Weighted cluster bounds for the t–Jz model on the square lattice with diagonal bonds at n = 4/5

Spin-½ electrons move on an infinite two-dimensional lattice, and the operators c are projected so that no site is doubly occupied. The bond vectors, in the lattice basis, are of two types:
  α (sides): (1,0), (0,1), with t = −1, Jz = 1
  β (diagonals): (1,1), (1,−1), with t = −0.5, Jz = 0.25
Each site has eight bonds.

  H = Σ_bonds [−t T_ij + Jz(Sᶻ_i Sᶻ_j − (1/4) n_i n_j)],

with T_ij = Σ_σ (c†_iσ c_jσ + h.c.), n_i = n_i↑ + n_i↓ and S_i the spin at i. There are n = 4/5 electrons per site, with any magnetization, and e is the ground-state energy per site. How well do clusters of 2 to 10 sites bound e from below?

Bounds are rounded outwards (lower ones down, upper ones up), and a tiny safety margin can shift even round values. Unless stated otherwise, gaps and percentages come from the printed numbers.

Single bonds. Sharing each site's terms equally among its bonds writes H − μ Σ n_i, with μ = 4, as a sum of two-site operators h.
  α, 2 per cell: h = T_12 + Sᶻ_1 Sᶻ_2 − 0.25 n_1 n_2 − 0.5(n_1 + n_2). With N = 0 to 2 electrons the lowest levels are 0, −1.5 and −1.5.
  β, 2 per cell: h = 0.5 T_12 + 0.25 Sᶻ_1 Sᶻ_2 − 0.0625 n_1 n_2 − 0.5(n_1 + n_2). The levels are 0, −1 and −1.125.
A cell has ⟨Σ n_i⟩ = 0.8, so e ≥ 2 × (−1.5) + 2 × (−1.125) + 4 × 0.8 = −2.0500.

Upper bounds come from trial states. Uncorrelated sites, filled at random, have energy −0.4. A Fermi sea with one fixed spin direction on each site (a net spin of 0.40 per site) gives e ≤ −1.1583. Separate strips holding 13/16 of the bonds, in matrix-product states of bond dimension 120, give e ≤ −1.1532. A gap is the distance from a lower bound to −1.1583, relative to the energy −0.4 + 1.1583 = 0.7583 gained over the uncorrelated sites.

Anderson's clusters. Averaging a ground state over the lattice's symmetries keeps its energy and gives equivalent terms equal means. So if a cluster operator h has the same total coefficient, for each type of term, as one cell of H − μ Σ n_i, then e − 0.8μ = ⟨h⟩, which is at least the lowest level λ of h over all sectors of particle number and Sᶻ. Each bound has its own best μ, and a cluster's means refer to a mixture of the lowest states of h with the right density. The table gives the lower bound on e when each total is shared equally, and when the shares are optimized. Sites are named by position, so 10 is the site at (1,0).
row | sites | shape | bonds | largest sector | equal weights | optimized | gap | seconds
(a) | 00 01 10 | triangle | 2α 1β | 6 | −1.8527 | −1.8501 | 91% | <0.1
(b) | 00 01 10 11 | complete graph | 4α 2β | 12 | −1.7353 | −1.7353 | 76% | <0.1
(c) | 00 01 02 10 11 | five triangles | 5α 3β | 30 | −1.7461 | −1.7004 | 71% | 0.6
(d) | 00 01 02 10 11 12 | eight triangles | 7α 4β | 90 | −1.5850 | −1.5398 | 50% | 0.3
(e) | 01 02 10 11 12 20 21 | ten triangles | 8α 6β | 210 | −1.5372 | −1.4540 | 39% | 0.6
(f) | 00 01 02 10 11 12 21 | ten triangles | 8α 6β | 210 | −1.4945 | −1.4465 | 38% | 0.9
(g) | 00 01 02 10 11 12 20 21 | 13 triangles | 10α 7β | 560 | −1.4597 | −1.3956 | 31% | 3
(h) | 00 01 02 10 11 12 20 21 22 | 16 triangles | 12α 8β | 1680 | −1.4100 | −1.3608 | 27% | 3
(i) | 01 02 03 10 11 12 13 21 22 23 | 18 triangles | 13α 10β | 4200 | −1.4262 | −1.3523 | 26% | 34
With equal weights (c) and (i) each lose to some smaller cluster. Optimized, (g) with 8 sites beats every equal-weight row.

Number the sites as listed, from 1. Row (a) has bonds α 12 13, β 23. Its optimized weights, at μ = 4.25, round to
  h = 2(T_12 + T_13)/2 + T_23 + 2(Sᶻ_1 Sᶻ_2 + Sᶻ_1 Sᶻ_3)/2 + 0.5 Sᶻ_2 Sᶻ_3 − 0.5(n_1 n_2 + n_1 n_3)/2 − 0.125 n_2 n_3 − 1.25 n_1 − 3(n_2 + n_3)/2.
With 0, 1, 2, … electrons the lowest levels are about 0.00, −2.50, −5.250, −5.250. The proved minimum gives e ≥ −5.2501 + 4.25 × 0.8 = −1.8501.

Row (d) has bonds α 12 14 23 25 36 45 56, β 15 24 26 35. Its optimized weights, at μ = 0.22, round to
  h = 1.65(T_12 + T_23 + T_45 + T_56)/4 + 0.08(T_14 + T_36)/2 + 0.27 T_25 + (T_15 + T_24 + T_26 + T_35)/4 + 1.15(Sᶻ_1 Sᶻ_2 + Sᶻ_2 Sᶻ_3 + Sᶻ_4 Sᶻ_5 + Sᶻ_5 Sᶻ_6)/4 + 0.27(Sᶻ_1 Sᶻ_4 + Sᶻ_3 Sᶻ_6)/2 + 0.58 Sᶻ_2 Sᶻ_5 + 0.5(Sᶻ_1 Sᶻ_5 + Sᶻ_2 Sᶻ_4 + Sᶻ_2 Sᶻ_6 + Sᶻ_3 Sᶻ_5)/4 − 0.12(n_1 n_2 + n_2 n_3 + n_4 n_5 + n_5 n_6)/4 + 0.23(n_1 n_4 + n_3 n_6)/2 − 0.61 n_2 n_5 − 0.125(n_1 n_5 + n_2 n_4 + n_2 n_6 + n_3 n_5)/4 − 0.4(n_1 + n_3 + n_4 + n_6)/4 + 0.18(n_2 + n_5)/2.
The levels are about 0.00, −0.81, −1.60, −1.686, −1.717, −1.716, −1.22. The proved minimum gives e ≥ −1.7166 + 0.22 × 0.8 = −1.5406. A separate certificate, not shown, has less rounded coefficients, and its own minimum over all particle numbers gives −1.5398.

Row (h) has bonds α 12 14 23 25 36 45 47 56 58 69 78 89, β 15 24 26 35 48 57 59 68. In its certificate, at μ = 0.61, h is the sum over rows of the coefficient times the average of the operators.
operators | equal share | mean at equal shares (uncertified) | optimized coefficient, rounded
T_ij on α bonds, total 2:
  T_12, T_14, T_23, T_36, T_47, T_69, T_78, T_89 | 2/3 | −0.34 | 0.37
  T_25, T_45, T_56, T_58 | 1/3 | −0.31 | 1.63
T_ij on β bonds, total 1:
  T_15, T_35, T_57, T_59 | 1/2 | −0.22 | 0.89
  T_24, T_26, T_48, T_68 | 1/2 | −0.22 | 0.11
Sᶻ_i Sᶻ_j on α bonds, total 2:
  Sᶻ_1 Sᶻ_2, Sᶻ_1 Sᶻ_4, Sᶻ_2 Sᶻ_3, Sᶻ_3 Sᶻ_6, Sᶻ_4 Sᶻ_7, Sᶻ_6 Sᶻ_9, Sᶻ_7 Sᶻ_8, Sᶻ_8 Sᶻ_9 | 2/3 | −0.10 | 0.25
  Sᶻ_2 Sᶻ_5, Sᶻ_4 Sᶻ_5, Sᶻ_5 Sᶻ_6, Sᶻ_5 Sᶻ_8 | 1/3 | −0.03 | 1.75
n_i n_j on α bonds, total −0.5:
  n_1 n_2, n_1 n_4, n_2 n_3, n_3 n_6, n_4 n_7, n_6 n_9, n_7 n_8, n_8 n_9 | 2/3 | 0.61 | 0.01
  n_2 n_5, n_4 n_5, n_5 n_6, n_5 n_8 | 1/3 | 0.58 | −0.51
Sᶻ_i Sᶻ_j on β bonds, total 0.5:
  Sᶻ_1 Sᶻ_5, Sᶻ_3 Sᶻ_5, Sᶻ_5 Sᶻ_7, Sᶻ_5 Sᶻ_9 | 1/2 | −0.002 | 0.39
  Sᶻ_2 Sᶻ_4, Sᶻ_2 Sᶻ_6, Sᶻ_4 Sᶻ_8, Sᶻ_6 Sᶻ_8 | 1/2 | 0.003 | 0.11
n_i n_j on β bonds, total −0.125:
  n_1 n_5, n_3 n_5, n_5 n_7, n_5 n_9 | 1/2 | 0.62 | −0.06
  n_2 n_4, n_2 n_6, n_4 n_8, n_6 n_8 | 1/2 | 0.59 | −0.065
n_i, total −0.61:
  n_1, n_3, n_7, n_9 | 4/9 | 0.82 | −0.15
  n_2, n_4, n_6, n_8 | 4/9 | 0.79 | 0.19
  n_5 | 1/9 | 0.78 | −0.65
The levels are about 0.00, −1.26, −1.52, −1.60, −1.69, −1.801, −1.848, −1.849, −1.850, −1.68. The proved minimum gives e ≥ −1.8496 + 0.61 × 0.8 = −1.3616. A separate certificate with less rounded coefficients gives −1.3608. Equal weights let ⟨Sᶻ_2 Sᶻ_5⟩ exceed ⟨Sᶻ_1 Sᶻ_2⟩ by 0.07, and the optimum brings both to about −0.07.

Reweighting (h) gains 0.0492, or 20% of its gap at equal weights. By the unrounded bounds of separate runs, reweighting only Sᶻ_i Sᶻ_j gives 45% of that gain, only n_i gives 6%, only n_i n_j gives 4% and only T_ij gives 3%. Reweighting all but Sᶻ_i Sᶻ_j gives 34%, all but n_i gives 94%, all but n_i n_j gives 96% and all but T_ij gives 48%.

The gap 0.2025 of (h) splits among the terms of H by the difference of their uncertified means:
term | coefficient per site | mean in the bound | in the best trial state | part of the gap
T_ij on α bonds | 2 | −0.3119 | −0.2865 | 0.0508
T_ij on β bonds | 1 | −0.2262 | −0.1968 | 0.0294
Sᶻ_i Sᶻ_j on α bonds | 2 | −0.0656 | 0.0000 | 0.1312
n_i n_j on α bonds | −0.5 | 0.6159 | 0.6195 | −0.0018
Sᶻ_i Sᶻ_j on β bonds | 0.5 | 0.0131 | 0.0000 | −0.0066
n_i n_j on β bonds | −0.125 | 0.6262 | 0.6303 | −0.0005

Result: −1.3523 ≤ e ≤ −1.1583, a gap of 26%. The lower bound comes from row (i), by a separate certificate that is not shown.